A one-dimensional cluster A₂B₂C with contact forces

The real line holds two bosons A of mass 2, two bosons B of mass 4 and one particle C of mass 1. H = Σpᵢ²/2mᵢ + Σgᵢⱼδ(xᵢ − xⱼ) over ten pairs (ħ = 1), where g(AA) = −1, g(AB) = −1, g(AC) = −2, g(BB) = −1 and g(BC) = 0. Is A₂B₂C stable, and where is the bottom E of its spectrum?

Decimal bounds, including those on the margin of stability, are rounded outwards (lower ones down, upper ones up). Percentages come from the printed bounds.

A pair of reduced mass μ has the cusp exp(−κ|x|), with κ = −μg: κ(AA) = 1 × 1 = 1, κ(AB) = 1 × 4/3 = 4/3, κ(AC) = 2 × 2/3 = 4/3, κ(BB) = 1 × 2 = 2 and κ(BC) = 0 × 4/5 = 0. So A₂ is bound at −½ × 1 × 1 = −1/2, AB is bound at −½ × 4/3 × 1 = −2/3, AC is bound at −½ × 4/3 × 2 = −4/3 and B₂ is bound at −½ × 2 × 1 = −1.

Hall–Post: the internal kinetic energy is the sum of the pairs' relative ones with weights (mᵢ + mⱼ)/13, and each weight divides that pair's energy. That gives E ≥ −(1/2)/(4/13) − 4 × (2/3)/(6/13) − 2 × (4/3)/(3/13) − 1/(8/13) = −247/12 ≥ −20.5834.

Barta: E is at least the least Hψ/ψ of any positive ψ. The product ψ of the ten cusps cancels every δ, and decays in each gap at the rate a = Σκ of the pairs spanning it. With vᵢ = −∂ᵢ ln ψ/mᵢ, the 16 orderings up to reflection have
ordering | a | v | Hψ/ψ = −Σ½mv² | probability, rounded to sum to 1
AABBC | 5, 8, 22/3, 8/3 | −5/2, −3/2, 1/6, 7/6, 8/3 | −89/6 | 0.0610
AABCB | 5, 8, 22/3, 14/3 | −5/2, −3/2, 1/6, 8/3, 7/6 | −89/6 | 0.0349
AACBB | 5, 8, 16/3, 14/3 | −5/2, −3/2, 8/3, 1/6, 7/6 | −89/6 | 0.0479
ABABC | 5, 7, 22/3, 8/3 | −5/2, −1/2, −1/6, 7/6, 8/3 | −235/18 | 0.0697
ABACB | 5, 7, 22/3, 14/3 | −5/2, −1/2, −1/6, 8/3, 7/6 | −235/18 | 0.0399
ABBAC | 5, 7, 5, 8/3 | −5/2, −1/2, 1/2, 7/6, 8/3 | −73/6 | 0.1023
ABBCA | 5, 7, 5, 5 | −5/2, −1/2, 1/2, 0, 5/2 | −27/2 | 0.0546
ABCAB | 5, 7, 7, 14/3 | −5/2, −1/2, 0, 7/6, 7/6 | −65/6 | 0.0417
ABCBA | 5, 7, 7, 5 | −5/2, −1/2, 0, 1/2, 5/2 | −27/2 | 0.0195
ACABB | 5, 5, 16/3, 14/3 | −5/2, 0, −1/6, 1/6, 7/6 | −163/18 | 0.0767
ACBAB | 5, 5, 7, 14/3 | −5/2, 0, −1/2, 7/6, 7/6 | −65/6 | 0.0585
BAABC | 14/3, 7, 22/3, 8/3 | −7/6, −7/6, −1/6, 7/6, 8/3 | −187/18 | 0.0747
BAACB | 14/3, 7, 22/3, 14/3 | −7/6, −7/6, −1/6, 8/3, 7/6 | −187/18 | 0.0427
BABAC | 14/3, 7, 5, 8/3 | −7/6, −7/6, 1/2, 7/6, 8/3 | −19/2 | 0.1096
BACAB | 14/3, 7, 7, 14/3 | −7/6, −7/6, 0, 7/6, 7/6 | −49/6 | 0.0224
BBAAC | 14/3, 16/3, 5, 8/3 | −7/6, −1/6, 1/6, 7/6, 8/3 | −139/18 | 0.1439
The least value, in AABBC, AABCB and AACBB, proves E ≥ −89/6 ≥ −14.8334. The probabilities go as 1/Πa, halved for ABCBA and BACAB with no separate mirror image, and averaging with their unrounded values gives E ≤ −11.1442.

The v need not be a gradient. Squaring ∂ᵢ + mᵢvᵢ proves E ≥ −max Σ½mv² whenever the separation speeds of two neighbours, before and after their exchange, add up to at least −2g: 2 for AA, 2 for AB, 4 for AC, 2 for BB and 0 for BC. The optimum rounds to this, with v reversed and negated in mirror images.
ordering | v | Σ½mv²
AABBC | −2.25, −1.25, 0.1, 1.1, 2.16 | 11.3978
AABCB | −2.28, −1.28, 0.18, 2.12, 1.06 | 11.396
AACBB | −2.27, −1.27, 2.06, 0.12, 1.12 | 11.4252
ABABC | −2.22, −0.65, 0, 1.15, 2.42 | 11.3466
ABACB | −2.27, −0.59, −0.05, 2.42, 1.15 | 11.4248
ABBAC | −2.19, −0.62, 0.38, 1.23, 2.85 | 11.42785
ABBCA | −2.2, −0.53, 0.47, −0.03, 2.35 | 11.36655
ABCAB | −2.39, −0.59, −0.41, 1.12, 1.34 | 11.33795
ABCBA | −2.28, −0.5, 0, 0.5, 2.28 | 11.3968
ACABB | −2.71, −0.83, −0.16, 0.32, 1.32 | 11.40375
ACBAB | −2.49, −0.33, −0.51, 1.01, 1.34 | 11.38605
BAABC | −1.4, −0.97, 0.03, 1.2, 2.71 | 11.41385
BAACB | −1.36, −1.04, −0.04, 2.72, 1.21 | 11.4098
BABAC | −1.37, −0.94, 0.43, 1.26, 3.1 | 11.3998
BACAB | −1.44, −1.24, 0, 1.24, 1.44 | 11.3696
BBAAC | −1.33, −0.33, 0.3, 1.3, 3.42 | 11.3838
In ABBAC, for instance, AB has 1.57 + 0.43 = 2 with BABAC, BB has 2 × 1 = 2, BA has 0.85 + 1.15 = 2 with ABABC and AC has 1.62 + 2.38 = 4 with ABBCA. Hence E ≥ −11.42785.

For an upper bound, let the rate in a gap depend freely on the two groups that it separates: a = 4.8 for A–AB₂C, 5 for B–A₂BC, 2.8 for C–A₂B₂, 7.6 for A₂–B₂C, 7.1 for AB–ABC, 5.3 for AC–AB₂, 5.9 for B₂–A₂C and 7.3 for BC–A₂B.
ordering | probability | v | Σ½mv² | contacts Σga
AABBC | 0.0713 | −2.4, −1.4, 0.075, 1.125, 2.8 | 14.18 | −4.8 − 7.6 − 7.3 = −19.7
AABCB | 0.0399 | −2.4, −1.4, 0.075, 2.3, 1.25 | 13.50 | −4.8 − 7.6 = −12.4
AACBB | 0.0494 | −2.4, −1.4, 1.7, 0.225, 1.25 | 12.39 | −4.8 − 15.2 − 5 = −25
ABABC | 0.0763 | −2.4, −0.575, −0.1, 1.125, 2.8 | 12.88 | −4.8 − 7.1 − 7.3 = −19.2
ABACB | 0.0427 | −2.4, −0.575, −0.1, 2.3, 1.25 | 12.20 | −4.8 − 7.1 − 14.6 = −26.5
ABBAC | 0.1051 | −2.4, −0.575, 0.45, 1.25, 2.8 | 12.31 | −4.8 − 7.1 − 5.3 − 5.6 = −22.8
ABBCA | 0.0613 | −2.4, −0.575, 0.45, 0.5, 2.4 | 12.71 | −4.8 − 7.1 − 9.6 = −21.5
ABCAB | 0.0439 | −2.4, −0.575, 0, 1.05, 1.25 | 10.65 | −4.8 − 14.2 − 5 = −24
ABCBA | 0.0229 | −2.4, −0.575, 0, 0.575, 2.4 | 12.84 | −4.8 − 4.8 = −9.6
ACABB | 0.0708 | −2.4, −0.5, −0.3, 0.225, 1.25 | 9.201 | −9.6 − 10.6 − 5.9 − 5 = −31.1
ACBAB | 0.0588 | −2.4, −0.5, −0.45, 1.05, 1.25 | 10.52 | −9.6 − 7.1 − 5 = −21.7
BAABC | 0.0732 | −1.25, −1.05, −0.1, 1.125, 2.8 | 10.69 | −5 − 7.1 − 7.3 = −19.4
BAACB | 0.0410 | −1.25, −1.05, −0.1, 2.3, 1.25 | 10.01 | −5 − 7.1 − 14.6 = −26.7
BABAC | 0.1009 | −1.25, −1.05, 0.45, 1.25, 2.8 | 10.12 | −5 − 7.1 − 5.3 − 5.6 = −23
BACAB | 0.0211 | −1.25, −1.05, 0, 1.05, 1.25 | 8.455 | −5 − 14.2 − 14.2 − 5 = −38.4
BBAAC | 0.1214 | −1.25, −0.225, 0.3, 1.25, 2.8 | 8.799 | −5 − 5.9 − 5.3 − 5.6 = −21.8
The unrounded entries give E ≤ −11.2587, and sums of 3, 8 and 24 such functions, with identical particles told apart and then symmetrized, give −11.2772, −11.3063 and −11.3190 (3.5 s).

Against E ≤ −11.3190, relative gaps are 82% for Hall–Post, 31% for Barta and 0.67% for the unrounded v, whose bound is −11.3944 (40 ms). Uncertified, the optimum's multipliers (and the trial state) give probability 0.114 (0.111) to ABBAC, 0.100 (0.109) to BBAAC and 0.091 (0.095) to BABAC, the trial state's three likeliest orderings, while ⟨δ⟩ is 2.24 (2.23) for AA, 2.46 (2.44) for AB, 1.95 (1.93) for AC, 2.91 (2.94) for BB and 1.48 (1.53) for BC.

The same bound on the fragments gives thresholds of at least −6.9191 for C + A₂B₂, at least −6.5494 for B + A₂BC, at least −5.2163 for B₂ + A₂C, at least −4.6453 for A + AB₂C, at least −4.4325 for AC + AB₂, at least −2.7796 for AB + ABC, at least −2.4445 for BC + A₂B and at least −1.5001 for A₂ + B₂C. So A₂B₂C is stable, by at least 4.3999, or about 39% of |E|.